Seven quantum particles joined as a network of 11 bonds: bounds from springs

Seven distinguishable particles of mass 1 move in the three-dimensional continuum at zero total momentum. They are bonded along 12, 13, 16, 23, 24, 26, 27, 34, 35, 45, 56, and H = Σpᵢ²/2mᵢ + Σ_bonds v(r), with ħ = 1. Bound the ground-state energy E for v = −1/r and v = r^(3/2).

Bounds are rounded outwards (lower ones down, upper ones up), and the constants in their formulas in the safe direction. Percentages come from the printed numbers.

If the kinetic energy is at least Σap², with each p conjugate to its bond, then E is at least the sum of the lowest levels e(a) of ap² + v. The naive split divides each particle's 1/2m equally among its bonds. Any springs kr²/2 on the bonds give a split that wastes nothing: if their ground state has ⟨r²⟩ = (3/2)D on a bond, then a = kD²/2 and p = Σₗ⟨rₗ·r⟩pₗ/⟨r²⟩ (optimized Hall–Post). In the tables D, a and e are rounded down in turn, and sums count each bond of a row. For k = 1 the normal modes' z = ω² solve z⁶ − 22z⁵ + 192z⁴ − 844z³ + 1948z² − 2196z + 910 = 0, and are 0.942, 2.29, 3.08, 4.15, 5.21, 6.32, so Σω = ΣD ≈ 11.07.
bonds | naive a | D | a
12 | 1/6 + 1/10 = 4/15 | 0.941813 | 0.443505
13 | 1/6 + 1/8 = 7/24 | 0.988045 | 0.488116
16 | 1/6 + 1/6 = 1/3 | 1.022858 | 0.523119
23 | 1/10 + 1/8 = 9/40 | 0.892237 | 0.398043
24 | 1/10 + 1/6 = 4/15 | 0.967870 | 0.468386
26 | 1/10 + 1/6 = 4/15 | 0.959039 | 0.459877
27 | 1/10 + 1/2 = 3/5 | 1.286994 | 0.828176
34 | 1/8 + 1/6 = 7/24 | 0.960830 | 0.461597
35 | 1/8 + 1/6 = 7/24 | 0.978499 | 0.478730
45 | 1/6 + 1/6 = 1/3 | 1.022415 | 0.522666
56 | 1/6 + 1/6 = 1/3 | 1.053959 | 0.555414

For v = −1/r, scaling gives e(a) = −0.25/a. The best springs obey k ∝ 1/D^(3/2), solved by iteration (0.06 s) and rounded.
bond | naive e | e at k = 1 | tuned k | D | a | e
12 | −0.9375 | −0.5637 | 0.89 | 1.0289 | 0.4710 | −0.5308
13 | −0.8572 | −0.5122 | 0.83 | 1.0756 | 0.4801 | −0.5208
16 | −0.7500 | −0.4780 | 0.74 | 1.1630 | 0.5004 | −0.4997
23 | −1.1112 | −0.6281 | 1 | 0.9504 | 0.4516 | −0.5536
24 | −0.9375 | −0.5338 | 0.84 | 1.0653 | 0.4766 | −0.5246
26 | −0.9375 | −0.5437 | 0.82 | 1.0821 | 0.4800 | −0.5209
27 | −0.4167 | −0.3019 | 0.23 | 2.5421 | 0.7431 | −0.3365
34 | −0.8572 | −0.5416 | 0.87 | 1.0420 | 0.4723 | −0.5294
35 | −0.8572 | −0.5223 | 0.81 | 1.0947 | 0.4853 | −0.5152
45 | −0.7500 | −0.4784 | 0.74 | 1.1647 | 0.5019 | −0.4982
56 | −0.7500 | −0.4502 | 0.67 | 1.2387 | 0.5140 | −0.4864
Summing over bonds gives E ≥ −9.1620 (naive), −5.5539 (k = 1) and −5.5161 (tuned k). Parabolas α + 0.119 kr²/2 that touch v lie above it, so envelope theory gives Σα + (3/2)Σω ≤ −7.3520 + 14.2080 × √0.119, and E ≤ −2.4507. A Gaussian with variances sD has ⟨H⟩ ≤ 3.5520/s − 8.1549/√s, so E ≤ −4.6806 at s = 0.759. Write it as exp(−ρ²/4s). Any function of this hyperradius ρ sees at most −0.78934∇² − 33.132/ρ in 18 dimensions, the operator that reproduces those terms, so E ≤ −4.8120.
Thus −5.5161 ≤ E ≤ −4.8120. Relative to the best upper bound, the three splits fall short by 90%, 15% and 15%, and the envelope misses by 49%. Tuning the springs closes 5% of the gap left at k = 1.

For v = r^(3/2), scaling gives e(a) ≥ 2.70809 a^(3/7). The best springs obey k ∝ 1/D^(1/4), solved by iteration (0.06 s) and rounded.
bond | naive e | e at k = 1 | tuned k | D | a | e
12 | 1.536 | 1.911322 | 0.99 | 0.951509 | 0.448157 | 1.919888
13 | 1.597 | 1.991466 | 0.97 | 1.000090 | 0.485087 | 1.986160
16 | 1.691 | 2.051461 | 0.96 | 1.039636 | 0.518804 | 2.044191
23 | 1.428 | 1.824754 | 1 | 0.898981 | 0.404083 | 1.836570
24 | 1.536 | 1.956560 | 0.98 | 0.978918 | 0.469557 | 1.958655
26 | 1.536 | 1.941247 | 0.98 | 0.971640 | 0.462601 | 1.946167
27 | 2.175 | 2.497887 | 0.9 | 1.351651 | 0.822132 | 2.490058
34 | 1.597 | 1.944356 | 0.98 | 0.971305 | 0.462282 | 1.945592
35 | 1.597 | 1.974963 | 0.98 | 0.990864 | 0.481087 | 1.979124
45 | 1.691 | 2.050699 | 0.96 | 1.039337 | 0.518506 | 2.043688
56 | 1.691 | 2.104811 | 0.96 | 1.072664 | 0.552291 | 2.099730
Summing over bonds gives E ≥ 18.075 (naive), 22.249526 (k = 1) and 22.249823 (tuned k). Parabolas α + 1.46 kr²/2 that touch v lie above it, so envelope theory gives Σα + (3/2)Σω ≤ 3.292 + 16.332 × √1.46, and E ≤ 23.027. A Gaussian with variances sD has ⟨H⟩ ≤ 4.08285/s + 24.0545 s^(3/4), so E ≤ 22.268 at s = 0.428. Functions of its hyperradius see at most −0.907300∇² + 2.78114 ρ^(3/2) in 18 dimensions, so E ≤ 22.264.
Thus 22.249823 ≤ E ≤ 22.264. Relative to the best upper bound, the three splits fall short by 19%, 0.065% and 0.064%, and the envelope misses by 3.4%. Tuning the springs closes 2% of the gap left at k = 1.